Magnetization steps of spins 5/2 on a cube

All 8 sites have spin s = 5/2. H = Σ J Sᵢ·Sⱼ over 12 bonds:
J = 1 on 1–2, 1–4, 1–6, 2–3, 2–7, 3–4, 3–8, 4–5, 5–6, 5–8, 6–7, 7–8
Bound the lowest energy E(S) of each total spin. With M the total Sᶻ, which M are provably the ground state's in H − hM?

Bounds on E(S) are rounded outwards (lower ones down, upper ones up). Gaps, steps and percentages come from the printed numbers.

The polarized state has E(20) = 12×6.25 = 75. A magnon Σ uᵢS⁻ᵢ lowers this by ε if εuᵢ = Σⱼ J sⱼ(uᵢ − uⱼ). Here Σⱼ J sⱼ is 7.5 on every site, which leads to ε(ε − 5)³(ε − 10)³(ε − 15) = 0. The largest ε is 15. With each spin split into 2s spins 1/2, magnons are bosons whose hard cores and SᶻSᶻ repulsion (J > 0) only raise the energy, so E(20 − k) ≥ 75 − 15k, and ε is the saturation field. A mode with this ε has u = 1 on {1,3,5,7} and −1 on {2,4,6,8}.

For S = 3, split H − 3M into solvable pieces and their symmetry images, whose minima add up to a lower bound. S(A) sums the spins on the sites A, and a ⊗ b → c gives the sizes of two spins and of their sum. M′ is a piece's own M:
  0.5 S(1,3)·S(2,4) − M′ is least at 5 ⊗ 5 → 1: 0.5×(−29) − 1×1 = −15.5 [6 images]
Bonds in several pieces get their full J: 2×0.5 = 1 on 1–2 (and bonds equivalent by symmetry). The pieces' fields total 3×1 = 3 on every site. The sum is −6×15.5 = −93, so at M = S, E(S) ≥ −93 + 3S.

A moment bound minimizes ⟨H⟩ requiring only ⟨O†O⟩ ≥ 0 for spin polynomials O of a given degree (at degree 3, scalars and vectors on connected sites), and that S² acts as S(S+1) in the moments used. From degree 2 it also uses two facts about a sector's lowest state: ⟨[H, Sᵢ·Sⱼ×Sₖ]⟩ = 0, and ⟨[O, [H, O]]⟩ ≥ 0 for O = Σ c Sᵢ·Sⱼ. At S = 3 the sizes are 3 (<0.1 s), 24 (<0.1 s) and 93 (0.1 s) moments. Certified bounds on E(S), with the pieces retuned for each S:
S | multiplets | magnons ≥ | pieces ≥ | degree 1 ≥ | degree 2 ≥ | degree 3 ≥ | trial ≤
19 | 7 | 60.00 | 60.00 | 37.49 | 59.88 | 59.99 | 60.00
18 | 28 | 45.00 | 45.00 | 23.24 | 45.51 | 45.71 | 45.73
17 | 84 | 30.00 | 31.50 | 9.74 | 31.90 | 32.16 | 32.17
16 | 210 | 15.00 | 18.00 | −3.01 | 19.04 | 19.34 | 19.36
15 | 462 | 0.00 | 6.00 | −15.01 | 6.94 | 7.25 | 7.27
14 | 916 | −15.00 | −6.00 | −26.26 | −4.41 | −4.09 | −4.07
13 | 1660 | −30.00 | −16.50 | −36.76 | −15.01 | −14.69 | −14.66
12 | 2779 | −45.00 | −27.00 | −46.51 | −24.85 | −24.55 | −24.52
11 | 4333 | −60.00 | −36.00 | −55.51 | −33.93 | −33.65 | −33.62
10 | 6328 | −75.00 | −45.00 | −63.76 | −42.25 | −42.00 | −41.97
9 | 8680 | −90.00 | −52.50 | −71.26 | −49.82 | −49.60 | −49.57
8 | 11,200 | −105.00 | −60.00 | −78.01 | −56.64 | −56.44 | −56.42
7 | 13,600 | −120.00 | −66.00 | −84.01 | −62.69 | −62.53 | −62.51
6 | 15,520 | −135.00 | −72.00 | −89.26 | −68.00 | −67.86 | −67.84
5 | 16,576 | −150.00 | −76.50 | −93.76 | −72.54 | −72.43 | −72.41
4 | 16,429 | −165.00 | −81.00 | −97.51 | −76.33 | −76.24 | −76.22
3 | 14,875 | −180.00 | −84.00 | −100.51 | −79.36 | −79.29 | −79.27
2 | 11,900 | −195.00 | −85.00 | −102.76 | −81.63 | −81.58 | −81.56
1 | 7700 | −210.00 | −85.00 | −104.26 | −83.14 | −83.10 | −83.09
0 | 2666 | −225.00 | −85.00 | −105.01 | −83.90 | −83.86 | −83.85

Relative to the spectrum's width, about 75 + 83.85 = 158.85, the worst gaps to the trial energies are 89% for magnons (at S = 0), 3.0% for pieces (at S = 4), 14% for degree 1 (at S = 19), 0.22% for degree 2 (at S = 13) and 0.019% for degree 3.

M = S is lowest wherever its trial energy − hS is below the lower bound − hS′ of every other spin S′. That proves these steps below saturation:
  M = 0 between h = 0 and −83.1 + 83.85 = 0.75
  M = 1 between h = −83.09 + 83.86 = 0.77 and −81.58 + 83.09 = 1.51
  M = 2 between h = −81.56 + 83.1 = 1.54 and −79.29 + 81.56 = 2.27
  M = 3 between h = −79.27 + 81.58 = 2.31 and −76.24 + 79.27 = 3.03
  M = 4 between h = −76.22 + 79.29 = 3.07 and −72.43 + 76.22 = 3.79
  M = 5 between h = −72.41 + 76.24 = 3.83 and −67.86 + 72.41 = 4.55
  M = 6 between h = −67.84 + 72.43 = 4.59 and −62.53 + 67.84 = 5.31
  M = 7 between h = −62.51 + 67.86 = 5.35 and −56.44 + 62.51 = 6.07
  M = 8 between h = −56.42 + 62.53 = 6.11 and −49.6 + 56.42 = 6.82
  M = 9 between h = −49.57 + 56.44 = 6.87 and −42 + 49.57 = 7.57
  M = 10 between h = −41.97 + 49.6 = 7.63 and −33.65 + 41.97 = 8.32
  M = 11 between h = −33.62 + 42 = 8.38 and −24.55 + 33.62 = 9.07
  M = 12 between h = −24.52 + 33.65 = 9.13 and −14.69 + 24.52 = 9.83
  M = 13 between h = −14.66 + 24.55 = 9.89 and −4.09 + 14.66 = 10.57
  M = 14 between h = −4.07 + 14.69 = 10.62 and 7.25 + 4.07 = 11.32
  M = 15 between h = 7.27 + 4.09 = 11.36 and 19.34 − 7.27 = 12.07
  M = 16 between h = 19.36 − 7.25 = 12.11 and 32.16 − 19.36 = 12.8
  M = 17 between h = 32.17 − 19.34 = 12.83 and 45.71 − 32.17 = 13.54
  M = 18 between h = 45.73 − 32.16 = 13.57 and 60 − 45.73 = 14.27
  M = 19 between h = 60 − 45.71 = 14.29 and 75 − 60 = 15
The widest of these, at M = 0, spans 5.0% of the saturation field. The graph is bipartite, so Lieb–Mattis gives S = 0 at h = 0 without any numerics.